Squares of differential operators for a quartic dispersion

(a) On the line, with p = −i d/dx, let H = p⁴ + 2px²p + (1/2)x⁴ + (1/2)x². Enclose E₀, the infimum of ⟨H⟩.
(b) As in (a), with H = p⁴ + 2px²p + (1/2)x⁴ + 6x².

Bounds are rounded outwards (lower ones down, upper ones up). Gaps and percentages come from the rounded numbers as printed.

(a) H is real, so take ψ real. Products are reduced by parts: ∫fψψ′ = −½∫f′ψ², ∫fψ′ψ″ = −½∫f′ψ′² and ∫fψψ″ = ∫(½f″ψ² − fψ′²).

The squares
  ‖ψ″ − (11/16)x²ψ + (7/8)ψ‖² = ⟨p⁴ + (11/8)px²p − (7/4)p² + (121/256)x⁴ − (77/64)x² − 39/64⟩
  (7/256)‖x²ψ − (6/7)ψ‖² = ⟨(7/256)x⁴ − (3/64)x² + 9/448⟩
  (5/8)‖xψ′‖² = ⟨(5/8)px²p⟩
  (7/4)‖ψ′ + xψ‖² = ⟨(7/4)p² + (7/4)x² − 7/4⟩
add up to ⟨H − 131/56⟩, so E₀ ≥ 131/56 > 2.339.

Mixing xψ′ into the squares does better:
  ‖ψ″ + (7/10)x²ψ + (11/6)xψ′ + ψ‖² = ⟨p⁴ + (353/180)px²p − (23/6)p² + (49/100)x⁴ − (49/20)x² + 17/30⟩
  (1/100)‖x²ψ + (5/3)xψ′‖² = ⟨(1/36)px²p + (1/100)x⁴ − (1/20)x²⟩
  (1/90)‖xψ′‖² = ⟨(1/90)px²p⟩
  (23/6)‖ψ′ + (101/115)xψ‖² = ⟨(23/6)p² + (10201/3450)x² − 101/30⟩
  (149/3450)‖xψ‖² = ⟨(149/3450)x²⟩
These add up to ⟨H − 14/5⟩, so E₀ ≥ 14/5 = 2.8.

The state e^(−5x²/12) has ⟨p⁴⟩ = 25/48, ⟨px²p⟩ = 3/4, ⟨x⁴⟩ = 27/25 and ⟨x²⟩ = 3/5, so E₀ ≤ 25/48 + 3/2 + 27/50 + 3/10 = 3433/1200 < 2.861.

So 2.800 ≤ E₀ ≤ 2.861, a gap of 3.3% of the height above the least value of H's Weyl symbol (1.84). Numerically (uncertified) E₀ ≈ 2.8406. On the same scale the lower bounds 2.339 and 2.800 miss it by 27% and 2.2%, and the upper by 1.1%.

(b) The squares
  ‖ψ″ − (11/16)x²ψ + (9/8)ψ‖² = ⟨p⁴ + (11/8)px²p − (9/4)p² + (121/256)x⁴ − (99/64)x² − 7/64⟩
  (7/256)‖x²ψ − (10/7)ψ‖² = ⟨(7/256)x⁴ − (5/64)x² + 25/448⟩
  (5/8)‖xψ′‖² = ⟨(5/8)px²p⟩
  (9/4)‖ψ′ + (11/6)xψ‖² = ⟨(9/4)p² + (121/16)x² − 33/8⟩
  (1/16)‖xψ‖² = ⟨(1/16)x²⟩
add up to ⟨H − 117/28⟩, so E₀ ≥ 117/28 > 4.1785.

Mixing xψ′ into the squares does better:
  ‖ψ″ + (7/10)x²ψ + (9/5)xψ′ + (27/20)ψ‖² = ⟨p⁴ + (46/25)px²p − (9/2)p² + (49/100)x⁴ − (189/100)x² + 317/400⟩
  (1/100)‖x²ψ + 4xψ′ + (1/2)ψ‖² = ⟨(4/25)px²p + (1/100)x⁴ − (11/100)x² − 7/400⟩
  (9/2)‖ψ′ + (4/3)xψ‖² = ⟨(9/2)p² + 8x² − 6⟩
These add up to ⟨H − 209/40⟩, so E₀ ≥ 209/40 = 5.225.

The state e^(−2x²/3) has ⟨p⁴⟩ = 4/3, ⟨px²p⟩ = 3/4, ⟨x⁴⟩ = 27/64 and ⟨x²⟩ = 3/8, so E₀ ≤ 4/3 + 3/2 + 27/128 + 9/4 = 2033/384 < 5.2943.

So 5.2250 ≤ E₀ ≤ 5.2943, a gap of 1.6% of the height above the least value of H's Weyl symbol (4.29). Numerically (uncertified) E₀ ≈ 5.29421. On the same scale the lower bounds 4.1785 and 5.2250 miss it by 26% and 1.6%, and the upper by 0.0021%.